Anderson's cluster bound for the Ising model in a tilted field on the infinite body-centred cubic lattice

Each site is bonded to its eight nearest neighbours. With Pauli matrices, H = Σ J ZᵢZⱼ − Σ h Xᵢ − Σ b Zᵢ. Enclose the ground-state energy per site, e₀, for
  J = −1; h = 8; b = 2

Bounds are rounded outwards (lower ones down, upper ones up). Percentages come from the rounded numbers as printed.

The lattice contains a star with six arms, with bonds 1–2, 1–3, 1–4, 1–5, 1–6, 1–7. Let K be the same model on this cluster, with J = −4; h = 24 on site 1 and 4 elsewhere; b = 6 on site 1 and 1 elsewhere. Its couplings total ΣJ = −24, Σh = 48, Σb = 12, which is what H has for 6 sites, counting half of each bond at a site. The lattice's symmetries reach every site and every bond, so all copies of K add up to a multiple of H. Hence e₀ is at least K's lowest level divided by that number of sites.

No off-diagonal element is positive, so by Perron–Frobenius some ground state is nonnegative and has every symmetry. Up to the site permutations (2 3 4 5 6 7) and (2 3), the amplitudes (with their weights) are ψ₁ on ↑↑↑↑↑↑↑ (1), ψ₂ on ↓↑↑↑↑↑↑ (1), ψ₃ on ↑↓↑↑↑↑↑ (6), ψ₄ on ↓↓↑↑↑↑↑ (6), ψ₅ on ↑↓↓↑↑↑↑ (15), ψ₆ on ↓↓↓↑↑↑↑ (15), ψ₇ on ↑↓↓↓↑↑↑ (20), ψ₈ on ↓↓↓↓↑↑↑ (20), ψ₉ on ↑↓↓↓↓↑↑ (15), ψ₁₀ on ↓↓↓↓↓↑↑ (15), ψ₁₁ on ↑↓↓↓↓↓↑ (6), ψ₁₂ on ↓↓↓↓↓↓↑ (6), ψ₁₃ on ↑↓↓↓↓↓↓ (1), ψ₁₄ on ↓↓↓↓↓↓↓ (1). The weight w counts the configurations that share an amplitude. K is symmetric for the squared norm Σ wψ², and ⟨K⟩ = Σ wψ(Kψ)/Σ wψ². On the amplitudes, K acts as
  (Kψ)₁ = −36ψ₁ − 24ψ₂ − 24ψ₃
  (Kψ)₂ = −24ψ₁ + 24ψ₂ − 24ψ₄
  (Kψ)₃ = −4ψ₁ − 26ψ₃ − 24ψ₄ − 20ψ₅
  (Kψ)₄ = −4ψ₂ − 24ψ₃ + 18ψ₄ − 20ψ₆
  (Kψ)₅ = −8ψ₃ − 16ψ₅ − 24ψ₆ − 16ψ₇
  (Kψ)₆ = −8ψ₄ − 24ψ₅ + 12ψ₆ − 16ψ₈
  (Kψ)₇ = −12ψ₅ − 6ψ₇ − 24ψ₈ − 12ψ₉
  (Kψ)₈ = −12ψ₆ − 24ψ₇ + 6ψ₈ − 12ψ₁₀
  (Kψ)₉ = −16ψ₇ + 4ψ₉ − 24ψ₁₀ − 8ψ₁₁
  (Kψ)₁₀ = −16ψ₈ − 24ψ₉ − 8ψ₁₂
  (Kψ)₁₁ = −20ψ₉ + 14ψ₁₁ − 24ψ₁₂ − 4ψ₁₃
  (Kψ)₁₂ = −20ψ₁₀ − 24ψ₁₁ − 6ψ₁₂ − 4ψ₁₄
  (Kψ)₁₃ = −24ψ₁₁ + 24ψ₁₃ − 24ψ₁₄
  (Kψ)₁₄ = −24ψ₁₂ − 24ψ₁₃ − 12ψ₁₄
For any positive ψ, the lowest level is a weighted average of the entry-by-entry ratios Kψ/ψ, as the overlap of ψ with that nonnegative ground state shows. So the least ratio is a lower bound (Barta). ψ = (91, 33, 40, 18, 19, 11, 10, 8, 6, 6, 4, 5, 3, 5) gives Kψ = (−5028, −1824, −2216, −988, −1048, −596, −552, −396, −312, −312, −196, −266, −144, −252), so e₀ ≥ (−277/5)/6 = −277/30 ≥ −9.2334.

For an upper bound, give every site the unnormalized amplitudes (7, 3) on ↑, ↓, with ⟨Z⟩ = 20/29 and ⟨X⟩ = 21/29. With 4 bonds per site, e₀ ≤ −4·(20/29)·(20/29) − 8·(21/29) − 2·(20/29) = −7632/841 ≤ −9.0749.

Hence −9.2334 ≤ e₀ ≤ −9.0749, a gap of 1.7% of the trial energy's depth below the spectrum's mean (at 0).